Bounds on the strength of the ¹Ag → ¹B₂u line of tetrathiafulvalene

Tetrathiafulvalene, C₆H₄S₄, has the SMILES C1=CSC(=C2SC=CS2)S1, whose order numbers its heavy atoms. It is held planar, with these (y, z) in Å and their images under y → −y and z → −z: C1 (0.67, −3.15), S3 (−1.46, −1.62), C4 (0, −0.67). Hydrogens lie on the outer bisectors, with C–H = 1.09 Å. Ĥ is the Coulomb Hamiltonian of 14 π electrons (90 more are frozen) in 10 orbitals: π₁² π₂² π₃² π₄² π₅² π₆² π₇² of Hartree–Fock (RHF) in 6-31G, and the 3 virtual π combinations closest to the STO-3G space. Its rounded integrals define a finite-basis problem, not the continuum one. Energies are in mEh, with totals counted from E(RHF) = −1819.230 Eh. The Fock levels are π₁ −581 (21% each on C4 and C5), π₂ −528, π₃ −438 (17% each on C4 and C5), π₄ −418, π₅ −401, π₆ −338, π₇ −245, π₈ 240 (42% each on C4 and C5), π₉ 243 and π₁₀ 244. Percentages are uncertified weights of orbitals on atoms and, below, of vectors in excitations i → a of the RHF determinant (only the largest are listed). The active orbitals are then relaxed to minimize the mean energy of the two states below (CASSCF), and keep their names.

ψ₀ is the lowest of 1280 ¹Ag states and ψ₁ the lowest of 1220 ¹B₂u states (in D₂h), ω above it. Bound T = |⟨ψ₁|Σy|ψ₀⟩|, with the sum over electrons, in bohr, and this component's oscillator strength f = ⅔ωT² (ω in Eh), given sharp floors under the next level of each symmetry. The trial pairs φ₀, φ₁ start from the determinant with RHF's occupations and its best combination of single excitations (rank 0/1), and are improved by configuration interaction up to the given excitation ranks. Bounds are rounded outwards. Widths are taken from the printed bounds; other table entries, intermediate steps and diagnostics use unrounded values.

As an exception, the bounds on f come from the printed ones on T and ω. The sines s₀ and s₁ and the margin e are rounded up, and the percentage after “at least” down.

ψ₁ is 61% π₇ → π₉, 11% π₇² → π₈ π₁₀ and 9.0% π₆ π₇ → π₈ π₉. The second levels, rounded down and proved by untimed Cholesky factorizations, are β = 210 for ¹Ag (14% π₇² → π₉²) and 231 for ¹B₂u (22% π₇ → π₉). Filling the highest eigenvalues of y in these orbitals, 2.87, 2.84, 1.37, 1.35, 0, 0 and −1.35, with 14 electrons gives ‖Σy‖ ≤ 14.2.

A trial state with mean energy E and spread σ is within an angle tan θ ≤ σ/(β − E) of its target; call the resulting sines s₀ and s₁. Let t = |⟨φ₁|Σy|φ₀⟩|, and let Δ_j = √(‖Σy φ_j‖² − t²) be the size of whatever else the operator makes of φ_j. Splitting each ψ along and across its φ, Cauchy–Schwarz puts T within e = s₁Δ₀ + s₀Δ₁ + s₀s₁‖Σy‖ of t cos θ₀ cos θ₁.

At rank 4/5, tan θ₀ ≤ 17.29/(210 + 83.14) and tan θ₁ ≤ 6.391/(231 − 148.35), so s₀ = 0.0589 and s₁ = 0.0771. There t = 0.9323, Δ₀ = 2.60 (31% π₅ → π₈ and 29% π₆ → π₁₀) and Δ₁ = 3.16 (20% π₄ → π₉ and 17% π₅ π₇ → π₈ π₉). So e = 0.0771×2.60 + 0.0589×3.16 + 0.0589×0.0771×14.2 ≈ 0.452, and T lies between 0.9953×0.9323 − e and 0.9323 + e, in [0.47, 1.39]. Temple's corrections σ²/(β − E) are 1.02 and 0.494, which put ω in [230.9, 232.6] about E₁ − E₀ = 231.49.
trial pair | dimensions | ms | t | Δ₀ | Δ₁ | s₀ | s₁ | T | ω | f
rank 0/1 | 1/6 | 0.3 | 1.628 | 3.03 | 3.90 | no bound, as E > β | – | – | – | –
rank 2/3 | 72/294 | 4 | 1.061 | 2.67 | 3.33 | 0.288 | 0.758 | [0, 7.2] | [135, 261] | [0, 9.1]
rank 3/4 | 302/735 | 44 | 0.9581 | 2.69 | 3.16 | 0.284 | 0.348 | [0, 4.2] | [214, 251] | [0, 3.0]
rank 4/5 | 779/1105 | 190 | 0.9323 | 2.60 | 3.16 | 0.0589 | 0.0771 | [0.47, 1.39] | [230.9, 232.6] | [0.03, 0.30]
rank 5/6 | 1141/1220 | 290 | 0.9322 | 2.60 | 3.16 | 0.0559 | <10⁻⁷ | [0.75, 1.11] | [231.48, 232.41] | [0.08, 0.20]

At rank 4/5, 44% of e comes from the upper state's angle alone; the upper state is 83 below its β, and the lower one 293. At rank 5/6, where one trial state is all but exact, T's interval, of first order in the errors, is 39% of its middle wide, while ω's, of second order, is 0.40%. This space has no diffuse or outer correlating orbitals, so the real line can lie far from the model's. The starting pair gives f = 0.425, at least 112% too high.